Effective mass along ∇z from the ground state's density, in a tetragonal lattice with space group P4̄c2

In the infinite continuum, H = −∇² + (∇²√ρ)/√ρ has ground state √ρ, where

ρ = 1 − 0.15 C₁ − 0.2 C₂ − 0.4 C₃
C₁ = cos x + cos y
C₂ = sin x sin y sin z
C₃ = sin 2x sin y cos z − sin x sin 2y cos z

The coordinates are the phases of the reciprocal basis vectors, in which ∇² = ∂x² + ∂y² + 1.5∂z². For small k along ∇z the lowest band is φ|k|². Bound φ = m/m*, which is also a mean-field condensate's superfluid fraction at this density.

Bounds are rounded outwards (lower ones down, upper ones up). Percentages come from the printed numbers.

For periodic u, the state √ρ exp(iκ(z + u)) has energy κ²J, where J = ⟨ρ|∇(z + u)|²⟩ is a mean over the cell. The best u is exact to order κ², so φ = min J/1.5. Subdividing the cell proves 0.35 ≤ ρ ≤ 1.65, so φ ≥ 0.35. By Cauchy–Schwarz, any conserved current also gives a lower bound. A uniform one gives φ ≥ 1/⟨1/ρ⟩ ≥ 0.92, and straight streamlines (Leggett) the mean of each line's harmonic mean, φ ≥ 0.95. At fixed z, ρ averages to 1, so no u(z) improves on φ ≤ 1.

Any u has a residual r = ∇·ρ∇(z + u), and correcting it would lower J by exactly ⟨r (−∇·ρ∇)⁻¹ r⟩. Replacing ρ there by its extremes puts the minimum between J − R/0.35 and J − R/1.65, where R = ⟨r (−∇²)⁻¹ r⟩. These 20 waves are needed, with −∇²f = tf:

wave | t | mean square
f₁ = sin x sin y cos z | 3.5 | 1/8
f₂ = sin 2x sin y sin z − sin x sin 2y sin z | 6.5 | 1/4
f₃ = cos x − cos y | 1 | 1
f₄ = cos 2x cos y − cos x cos 2y | 5 | 1/2
f₅ = sin 2z | 6 | 1/2
f₆ = sin 2x sin y cos z + sin x sin 2y cos z | 6.5 | 1/4
f₇ = cos x cos 2z − cos y cos 2z | 7 | 1/2
f₈ = cos x cos y sin 2z | 8 | 1/8
f₉ = cos 3x − cos 3y | 9 | 1
f₁₀ = cos 2x sin 2z + cos 2y sin 2z | 10 | 1/2
f₁₁ = cos 2x cos y cos 2z − cos x cos 2y cos 2z | 11 | 1/4
f₁₂ = sin 3x sin y sin z − sin x sin 3y sin z | 11.5 | 1/4
f₁₃ = cos 3x cos 2y − cos 2x cos 3y | 13 | 1/2
f₁₄ = cos 2x cos 2y sin 2z | 14 | 1/8
f₁₅ = cos 3x cos 2z − cos 3y cos 2z | 15 | 1/2
f₁₆ = cos 3x cos y sin 2z + cos x cos 3y sin 2z | 16 | 1/4
f₁₇ = cos 3x cos 2y cos 2z − cos 2x cos 3y cos 2z | 19 | 1/4
f₁₈ = cos 4x sin 2z + cos 4y sin 2z | 22 | 1/2
f₁₉ = cos 3x cos 3y sin 2z | 24 | 1/8
f₂₀ = cos 4x cos 2y sin 2z + cos 2x cos 4y sin 2z | 26 | 1/4

∇z·∇C₁ = 0, ∇z·∇C₂ = 1.5 f₁ and ∇z·∇C₃ = −1.5 f₂. So u = 0 has r = −0.3 f₁ + 0.6 f₂ and R = 0.3²×(1/8)/3.5 + 0.6²×(1/4)/6.5 ≈ 0.01706, giving 0.967 ≤ φ ≤ 0.994. Next vary u in f₁ and f₂.

−∇·(C₁∇f₁) = (9/4) f₆
−∇·(C₂∇f₁) = (3/8) f₅ − (5/8) f₁₀ + (7/8) f₁₄
−∇·(C₃∇f₁) = −(1/8) f₃ + (1/8) f₄ + (1/4) f₇ − (3/8) f₉ + (1/2) f₁₁ + (5/8) f₁₃ − (3/4) f₁₅ + f₁₇
−∇·(C₁∇f₂) = (17/4) f₁₂
−∇·(C₂∇f₂) = (1/4) f₃ + (1/2) f₄ − (5/8) f₇ − (3/4) f₉ − (7/8) f₁₁ + f₁₃ + (9/8) f₁₅ − (11/8) f₁₇
−∇·(C₃∇f₂) = (3/4) f₅ − f₈ − (5/8) f₁₀ + 2 f₁₆ − (11/8) f₁₈ − 3 f₁₉ + (13/8) f₂₀

With coefficients c₁ and c₂, J = 1.5 + 0.075 c₁ − 0.3 c₂ + 0.4375 c₁² + 1.625 c₂². Near its minimum, u = −0.086 f₁ + 0.092 f₂ has J ≈ 1.48294 and
r = 0.001 f₁ + 0.002 f₂ + 0.0089 f₃ + 0.0049 f₄ + 0.02115 f₅ − 0.029025 f₆ − 0.0201 f₇ − 0.0368 f₈ − 0.0009 f₉ − 0.01225 f₁₀ − 0.0333 f₁₁ + 0.05865 f₁₂ − 0.0031 f₁₃ − 0.01505 f₁₄ + 0.0465 f₁₅ + 0.0736 f₁₆ − 0.0597 f₁₇ − 0.0506 f₁₈ − 0.1104 f₁₉ + 0.0598 f₂₀.
Then R ≈ 0.000671 (its largest parts being 13% from f₁₆, 12% from f₃ and 11% from f₁₂), so 0.9873 ≤ φ ≤ 0.9884. The best u has the symmetry of ∇z·∇ρ, and all such waves up to a cutoff give:

symmetrized waves in u | J/1.5 ≤ | φ ≥ | φ ≤ | width/(1 − φ) | time
7 with t ≤ 6.5 | 0.98853 | 0.98750 | 0.98831 | 6.8% | 10 ms
17 with t ≤ 11 | 0.98847 | 0.98760 | 0.98829 | 5.8% | 1 ms
38 with t ≤ 20 | 0.98827 | 0.98791 | 0.98819 | 2.4% | 2 ms
85 with t ≤ 33.5 | 0.988135 | 0.988111 | 0.988130 | 0.16% | 2 ms
191 with t ≤ 58 | 0.9881257 | 0.9881238 | 0.9881253 | 0.013% | 9 ms
423 with t ≤ 99.5 | 0.98812491 | 0.98812483 | 0.98812490 | 0.00059% | 28 ms

So 1.01201781 ≤ m*/m ≤ 1.01201789. Second order in ρ − 1 gives 1 − 0.01706/1.5, which is provably too high, by about 4.2% of 1 − φ. Along ∇x, φ lies in [0.9706, 0.9707], so that direction is heavier.

Changing the modulation gives:

ρ | second order | certified φ
1 − 0.075 C₁ − 0.1 C₂ − 0.2 C₃ | 0.9972 | [0.9971, 0.9972]
1 − 0.2 C₂ − 0.4 C₃ | 0.9886 | [0.9882, 0.9883]
1 − 0.15 C₁ − 0.4 C₃ | 0.9908 | [0.9904, 0.9905]
1 − 0.15 C₁ − 0.2 C₂ | 0.9979 | [0.9978, 0.9979]